Ising model on the spinel cation lattice, with J₁, J₂, J₄, J₅, J₅′ and J₆

The infinite spinel cation lattice has sites (1,1,−3), (3,−1,−1) of type A and (0,0,0), (2,2,0), (2,0,2), (0,2,2) of type B, repeated with periods (4,4,0), (4,0,4) and (0,4,4), with metric R² = x² + y² + z². Each site has a spin σ = ±1, and H = Σ J σᵢσⱼ, counting each pair once, with couplings labelled by symmetry class.

class | R² | example | pairs per site
1 | 8 | (0,0,0) to (2,2,0), B–B | 2
2 | 11 | (−3,1,1) to (0,0,0), A–B | 4
4 | 24 | (0,0,0) to (4,−2,2), B–B | 4
5 | 27 | (5,1,1) to (0,0,0), A–B | 4
5′ | 27 | (3,3,3) to (0,0,0), A–B, Δz = ±3 | 4/3
6 | 32 | (1,−3,1) to (−3,1,1), A–A | 2

Bound the ground-state energy per site, E₀, for (J₁, J₂, J₄, J₅, J₅′, J₆) = (4, 1, −1, 1, −1, −1), (−3, −2, −1, 1, 1, 1) and (6, 1, 1, −1, 2, −1).

With spatial averages C = ⟨σᵢσⱼ⟩, the energy per site is E = 2J₁C₁ + 4J₂C₂ + 4J₄C₄ + 4J₅C₅ + (4/3)J₅′C₅′ + 2J₆C₆. An inequality that holds in every state of a small cluster can be averaged over all the cluster's symmetry images. That makes it a linear constraint on these moments in any configuration, periodic or not. Below, a, b, c, … are the values on a cluster's sites, in order, and brackets give the classes of their pairs. Each step adds a constraint that the last optimum violates, and minimizes E again. The steps were picked from a wider search, with the final certificate known.

For (4, 1, −1, 1, −1, −1), E = 8C₁ + 4C₂ − 4C₄ + 4C₅ − (4/3)C₅′ − 2C₆. Term by term, E ≥ −70/3 at the moments (C₁, C₂, C₄, C₅, C₅′, C₆) = (−1, −1, 1, −1, 1, 1).
On the equilateral triangle a (0,0,0), b (2,2,0), c (2,0,2) [all pairs in class 1], ⟨(a+b+c)²⟩ = 3 + 6C₁ ≥ 1, as the sum is odd, so L₁ = 1 + 3C₁ ≥ 0. It was −2 at the last optimum; now linear programming gives E ≥ −18 at (−1/3, −1, 1, −1, 1, 1).
On the triangle a (3,−1,−1), b (0,0,0), c (3,3,3) [ab in class 2; bc in 5′; ac in 6], (a+b−c)² ≥ 1 gives L₂ = 1 + C₂ − C₅′ − C₆ ≥ 0. It was −2; now E ≥ −46/3 at (−1/3, −1, 1, −1, −1, 1).
On (0,0,0), (2,2,0), (4,−2,2) [ab in 1; ac, bc in 4], (a+b−c)² ≥ 1 gives L₃ = 1 + C₁ − 2C₄ ≥ 0. It was −4/3; now E ≥ −38/3 at (−1/3, −1, 1/3, −1, −1, 1).
On (0,0,0), (5,1,1), (0,2,2) [ac in 1; ab, bc in 5], (a+b+c)² ≥ 1 gives L₄ = 1 + C₁ + 2C₅ ≥ 0. It was −4/3; now E ≥ −10 at (−1/3, −1, 1/3, −1/3, −1, 1).
On (0,0,0), (−3,1,1), (0,2,2) [ac in 1; ab, bc in 2], (a+b+c)² ≥ 1 gives L₅ = 1 + C₁ + 2C₂ ≥ 0. It was −4/3; now E ≥ −74/9 at (−1/3, −1/3, 1/3, −1/3, −1/3, 1).
On a (0,0,0), b (2,2,0), c (−3,1,1), d (2,0,2), e (0,2,2) [ab, ad, ae, bd, be, de in 1; ac, ce in 2; bc, cd in 5], ⟨(a+b+c+d+e)²⟩ = 5 + 12C₁ + 4C₂ + 4C₅ ≥ 1, so L₆ = 1 + 3C₁ + C₂ + C₅ ≥ 0. It was −2/3; now E ≥ −22/3 at (0, −1/2, 1/2, −1/2, −1/2, 1).
The certificate is E + 22/3 = (4/3)L₂ + 2L₃ + (4/3)L₄ + (2/3)L₅ + (4/3)L₆ + (2/3)(1 − C₆), in which no term is negative. From above, a search of periodic cells suggests σ = −1 only at (0,−2,−2), (4,2,−2), (2,4,−2), (−2,−2,0), (0,0,0), (4,4,0), (2,0,2), (0,2,2), (−2,4,2), (2,−2,4), (4,0,4), (−2,2,4), with periods (8,0,0), (0,8,0), (0,0,8) (24-site cell). Per cell 24 of 48, 72 of 96, 24 of 96, 72 of 96, 24 of 32 and 0 of 48 pairs are antiparallel, which matches the optimum, so E₀ = −22/3.
Relative to the ordering energy (a uniformly random configuration’s energy minus this one’s), 22/3, the gap went 218%, 145%, 109%, 73%, 36%, 12%, 0, and dropping one constraint reopens it to 27% (L₂), 27% (L₃), 15% (L₄), 7.3% (L₅) or 12% (L₆). For general couplings the multipliers are −4J₅′/3 on L₂, −2J₄ on L₃, (3J₂ + 15J₅ + J₅′ − 3J₁ − 3J₄)/6 on L₄, (15J₂ + 3J₅ + 5J₅′ − 3J₁ − 3J₄)/6 on L₅, (3J₁ − 3J₂ + 3J₄ − 3J₅ − J₅′)/3 on L₆ and (4J₅′ − 6J₆)/3 on (1 − C₆). Varying J₂ alone, the proof holds for 11/15 ≤ J₂ ≤ 7/3. Above 7/3 the structure is beaten by σ = −1 on type A and σ = +1 on type B, with moments (1, −1, 1, −1, −1, 1).

For (−3, −2, −1, 1, 1, 1), E = −6C₁ − 8C₂ − 4C₄ + 4C₅ + (4/3)C₅′ + 2C₆. With L₁ to L₆, E ≥ −76/3 at (1, 1, 1, −1, −1, −1).
On (0,0,0), (2,2,0), (−3,1,1) [ab in 1; ac in 2; bc in 5], (b+c−a)² ≥ 1 gives L₇ = 1 − C₁ − C₂ + C₅ ≥ 0. It was −2; now E ≥ −52/3 at (1, 1, 1, 1, −1, −1).
On (0,0,0), (1,−3,1), (−3,1,1) [ab, ac in 2; bc in 6], (b+c−a)² ≥ 1 gives L₈ = 1 − 2C₂ + C₆ ≥ 0. It was −2; now E ≥ −40/3 at (1, 1, 1, 1, −1, 1).
On (2,4,−2), (0,0,0), (5,1,1) [ab in 4; bc in 5; ac in 5′], (a−b+c)² ≥ 1 gives L₉ = 1 − C₄ − C₅ + C₅′ ≥ 0. It was −2; now E ≥ −12 at (1, 0, 1, 0, 0, −1).
On (1,1,−3), (1,−3,1), (−3,1,1) [all pairs in class 6], (a+b+c)² ≥ 1 gives L₁₀ = 1 + 3C₆ ≥ 0. It was −2; now E ≥ −104/9 at (1, 1/3, 1, 1/3, 1/3, −1/3).
On a (−3,−3,−3), b (1,1,−3), c (0,0,0), d (1,−3,1), e (−3,1,1) [bc, cd, ce in 2; ac in 5′; ab, ad, ae, bd, be, de in 6], ⟨(a+b−c+d+e)²⟩ = 5 − 6C₂ − 2C₅′ + 12C₆ ≥ 1, so L₁₁ = 2 − 3C₂ − C₅′ + 6C₆ ≥ 0. It was −4/3; now E ≥ −34/3 at (1, 1/2, 1, 1/2, 1/2, 0).
The certificate is E + 34/3 = (11/2)L₇ + L₈ + (3/2)L₉ + (1/6)L₁₁ + (1/2)(1 − C₁) + (5/2)(1 − C₄). Take σ = −1 only at (3,−1,−1), (1,1,5), with periods (8,0,0), (0,8,0), (0,0,8) (24-site cell). Per cell 0 of 48, 24 of 96, 0 of 96, 24 of 96, 8 of 32 and 24 of 48 pairs are antiparallel, which matches the optimum, so E₀ = −34/3.
Relative to the ordering energy, 34/3, the gap went 124%, 53%, 18%, 5.9%, 2.0%, 0, and dropping one constraint reopens it to 88% (L₇), 5.9% (L₈), 18% (L₉) or 2.0% (L₁₁). As C₅′ = 1/2 + (9/8)L₇ − (3/4)L₈ + (9/8)L₉ + (1/8)L₁₁ − (9/8)(1 − C₁) − (9/8)(1 − C₄), any configuration within ε of E₀ has 1/2 − (9/4)ε ≤ C₅′ ≤ 1/2 + (3/4)ε.

For (6, 1, 1, −1, 2, −1), E = 12C₁ + 4C₂ + 4C₄ − 4C₅ + (8/3)C₅′ − 2C₆. With L₁ to L₁₁, E ≥ −18 at (−1/3, −1/3, −1, 1, −1, 1).
On (0,0,0), (1,−3,1), (5,1,1) [ab in 2; ac in 5; bc in 6], (a+b−c)² ≥ 1 gives L₁₂ = 1 + C₂ − C₅ − C₆ ≥ 0. It was −4/3; now E ≥ −46/3 at (−1/3, −1/3, −1, 1, −1, −1/3).
On (−4,2,−2), (0,0,0), (−2,4,2) [all pairs in class 4], (a+b+c)² ≥ 1 gives L₁₃ = 1 + 3C₄ ≥ 0. It was −2; now E ≥ −34/3 at (−1/3, −1/3, −1/3, 1/3, −1, 1/3).
On (0,0,0), (2,2,0), (−1,−1,3) [ab in 1; ac in 2; bc in 5′], (a+b+c)² ≥ 1 gives L₁₄ = 1 + C₁ + C₂ + C₅′ ≥ 0. It was −2/3; now E ≥ −98/9 at (−1/3, −1/3, −1/3, 1, −1/3, −1/3).
On the sites of L₄, (a−b+c)² ≥ 1 gives L₁₅ = 1 + C₁ − 2C₅ ≥ 0. It was −4/3; now E ≥ −10 at (−1/3, 1/3, −1/3, 1/3, −1, 1).
On the sites of L₂, (b+c−a)² ≥ 1 gives L₁₆ = 1 − C₂ + C₅′ − C₆ ≥ 0. It was −4/3; now E ≥ −262/27 at (−1/3, −1/9, −1/3, 1/3, −5/9, 5/9).
On a (3,−1,−1), b (0,0,0), c (2,2,0), d (2,0,2), e (0,2,2) [bc, bd, be, cd, ce, de in 1; ab, ac, ad in 2; ae in 5′], ⟨(a+b+c+d+e)²⟩ = 5 + 12C₁ + 6C₂ + 2C₅′ ≥ 1, so L₁₇ = 2 + 6C₁ + 3C₂ + C₅′ ≥ 0. It was −8/9; now E ≥ −42/5 at (−1/3, 1/15, −1/3, 1/3, −1/5, 11/15).
On the sites of L₆, ⟨(a+b−c+d+e)²⟩ = 5 + 12C₁ − 4C₂ − 4C₅ ≥ 1, so L₁₈ = 1 + 3C₁ − C₂ − C₅ ≥ 0. It was −2/5; now E ≥ −74/9 at (−2/9, −1/18, −1/3, 7/18, −1/2, 5/9).
The certificate is E + 74/9 = (8/9)L₁₂ + (4/3)L₁₃ + (4/3)L₁₅ + (10/9)L₁₆ + (14/9)L₁₇ + (4/9)L₁₈. Take σ = −1 only at (−2,0,−10), (−1,3,−9), (0,0,−8), (2,2,−8), (3,3,−5), (−2,2,−4), (0,4,−4), (1,1,−3), (0,0,0), (2,2,0), (1,5,1), (0,2,2), (1,1,5), (0,−2,6), (−2,0,6), (2,0,10), (0,2,10), (3,3,11), with periods (4,4,0), (4,−4,0), (0,0,24) (36-site cell). Per cell 44 of 72, 76 of 144, 96 of 144, 44 of 144, 36 of 48 and 16 of 72 pairs are antiparallel, which matches the optimum, so E₀ = −74/9.
Relative to the ordering energy, 74/9, the gap went 119%, 86%, 38%, 32%, 22%, 18%, 2.2%, 0, and dropping one constraint reopens it to 5.4% (L₁₂), 32% (L₁₃), 5.4% (L₁₅), 5.4% (L₁₆), 16% (L₁₇) or 2.2% (L₁₈). The simpler choice of σ = −1 only at (0,2,−6), (1,1,−3), (0,−2,−2), (−2,0,−2), (−1,3,−1), (0,2,2), (3,3,3), (−2,2,4), (0,4,4), (0,0,8), (2,2,8), (1,5,9), with periods (4,4,0), (4,−4,0), (0,0,16) (24-site cell) has moments (−1/6, −1/12, −1/3, 5/12, −3/4, 1/3), so the certificate's nonzero terms are L₁₂ = 1/6 and L₁₈ = 1/6, and it lies (8/9)·(1/6) + (4/9)·(1/6) = 2/9 above the lower bound.

The searches whose results were kept took 1 s.